Gd³⁰⁺ with a weaker or stronger exclusion principle

Gd³⁰⁺ (selenium-like gadolinium) has 34 electrons and a fixed nucleus, with H = Σᵢ(−½∇ᵢ² − 64/rᵢ) + W (continuum, nonrelativistic, atomic units), where W sums 1/rᵢⱼ over 561 pairs. Suppose that the electrons were fermions with g spin states: g = 2 is the real case, and g = 34 has the same lowest energy as bosons. Bound the lowest energy E(g) for g = 1, 2, 4, 8, 12 and 34.

Bounds on energies and on their ratios are rounded outwards (lower ones down, upper ones up). Gaps and percentages come from the printed numbers.

Without W, shell n holds gn² particles at −2048/n²:

g | shell populations | Σ 1/(2n²) | E(g) ≥
1 | 1, 4, 9, 16, 4 | 52/25 | −8520
2 | 2, 8, 18, 6 | 51/16 | −13056
4 | 4, 16, 14 | 43/9 | −19570
8 | 8, 26 | 29/4 | −29696
12 | 12, 22 | 35/4 | −35840
34 | 34 | 17 | −69632

Smearing the 34 electrons to Gaussians of width s lowers their repulsion, and their difference from a screening charge (charges q shaped like exp(−r²/a²)) has a positive Coulomb energy. Dropping that square gives Onsager's inequality W ≥ Σᵢu(rᵢ) − D, with u(r) = maxₛ[Σq erf(r/√(a² + s²))/r − 1/(√(2π)s)] and D = ΣΣqq′/√(π(a² + a′²)). That leaves independent electrons, whose lowest levels we add up. This holds for every g, with g(2l + 1) places in each level of −½∇² − 64/r + u.

For g = 1, (q, a) = (1.9, 0.038), (6.2, 0.11), (15.9, 0.29), (9.9, 0.59) gives D ≤ 1602.25 and, per electron, the lower bounds 1s −1879.86, 2s −373.98, 2p³ −367.60, 3s −124.94, 3p³ −121.31, 3d⁵ −114.14, 4s −54.81, 4p³ −52.90, 4d⁵ −49.18, 4f⁷ −43.98, 5s −30.00, 5p³ −29.02, so E(1) ≥ −5300.54 − 1602.25 ≥ −6903. Hartree–Fock for 1s 2s 2p³ 3s 3p³ 3d⁵ 4s 4p³ 4d⁵ 4f⁷ 5s 5p³ gives E(1) ≤ −6816.

For g = 2, (q, a) = (1.7, 0.023), (5.9, 0.066), (17, 0.18), (9.3, 0.42) gives D ≤ 2493.63 (the unrounded sum of self-energies near 50.1, 210, 641, 82.2 and cross terms near 162, 180, 42.4, 590, 146, 390) and, per electron, the lower bounds 1s² −1793.10, 2s² −324.44, 2p⁶ −312.22, 3s² −103.24, 3p⁶ −97.67, 3d¹⁰ −87.15, 4s² −47.16, 4p⁴ −44.78, so E(2) ≥ −8045.84 − 2493.63 ≥ −10540. Hartree–Fock for [Ar] 3d¹⁰ 4s² 4p⁴ gives E(2) ≤ −10355.

For g = 4, (q, a) = (2.2, 0.017), (3.4, 0.04), (12.3, 0.082), (15.9, 0.24) gives D ≤ 3746.05 and, per electron, the lower bounds 1s⁴ −1675.72, 2s⁴ −277.09, 2p¹² −256.52, 3s⁴ −89.24, 3p¹⁰ −82.30, so E(4) ≥ −12069.44 − 3746.05 ≥ −15816. Hartree–Fock for 1s⁴ 2s⁴ 2p¹² 3s⁴ 3p¹⁰ gives E(4) ≤ −15477.

For g = 8, (q, a) = (2, 0.012), (5, 0.024), (12.4, 0.072), (14.5, 0.12) gives D ≤ 6214.77 and, per electron, the lower bounds 1s⁸ −1508.21, 2s⁸ −217.71, 2p¹⁸ −188.95, so E(8) ≥ −17208.46 − 6214.77 ≥ −23424. Hartree–Fock for 1s⁸ 2s⁸ 2p¹⁸ gives E(8) ≤ −22815.

For g = 12, (q, a) = (2.6, 0.011), (7.8, 0.023), (11.6, 0.076), (11.9, 0.13) gives D ≤ 7163.19 and, per electron, the lower bounds 1s¹² −1429.85, 2s¹² −211.37, 2p¹⁰ −181.60, so E(12) ≥ −21510.64 − 7163.19 ≥ −28674. Hartree–Fock for 1s¹² 2s¹² 2p¹⁰ gives E(12) ≤ −27901.

For g = 34, (q, a) = (4.3, 0.0099), (18, 0.021), (11.6, 0.041) gives D ≤ 18420.37 (the unrounded sum of self-energies near 745, 6155, 1309 and cross terms near 3762, 1334, 5115) and, per electron, the lower bounds 1s³⁴ −964.98, so E(34) ≥ −32809.32 − 18420.37 ≥ −51230. Hartree–Fock for 1s³⁴ gives E(34) ≤ −49260. By hand, 34 copies of exp(−ζr) with ζ = 64 − 5 × 33/16 = 53.6875 give −34ζ²/2 ≤ −48999.

Each gap, split by evaluating the steps in the determinant, against its exchange and self-interaction energy X (uncertified):

g | gap | gap/upper bound's size | smearing loss | dropped square | the rest | X | gap/X
1 | 87 | 1.3% | 32 | 54 | 1 | 157 | 0.55
2 | 185 | 1.8% | 82 | 101 | 2 | 197 | 0.94
4 | 339 | 2.2% | 154 | 181 | 4 | 244 | 1.4
8 | 609 | 2.7% | 271 | 332 | 6 | 320 | 1.9
12 | 773 | 2.8% | 338 | 428 | 7 | 347 | 2.2
34 | 1970 | 4.0% | 801 | 1151 | 18 | 554 | 3.6

Thomas–Fermi theory would make E proportional to g^(2/3), which ratios of the bounds can test.

g | (g/2)^(2/3) | E(g)/E(2), certified | that scaling is
1 | 0.630 | 0.646 to 0.667 | too small
4 | 1.587 | 1.468 to 1.528 | too large
8 | 2.520 | 2.164 to 2.263 | too large
12 | 3.302 | 2.647 to 2.770 | too large
34 | 6.611 | 4.673 to 4.948 | too large

So the exclusion principle costs Gd³⁰⁺ between 38720 and 40875 hartree.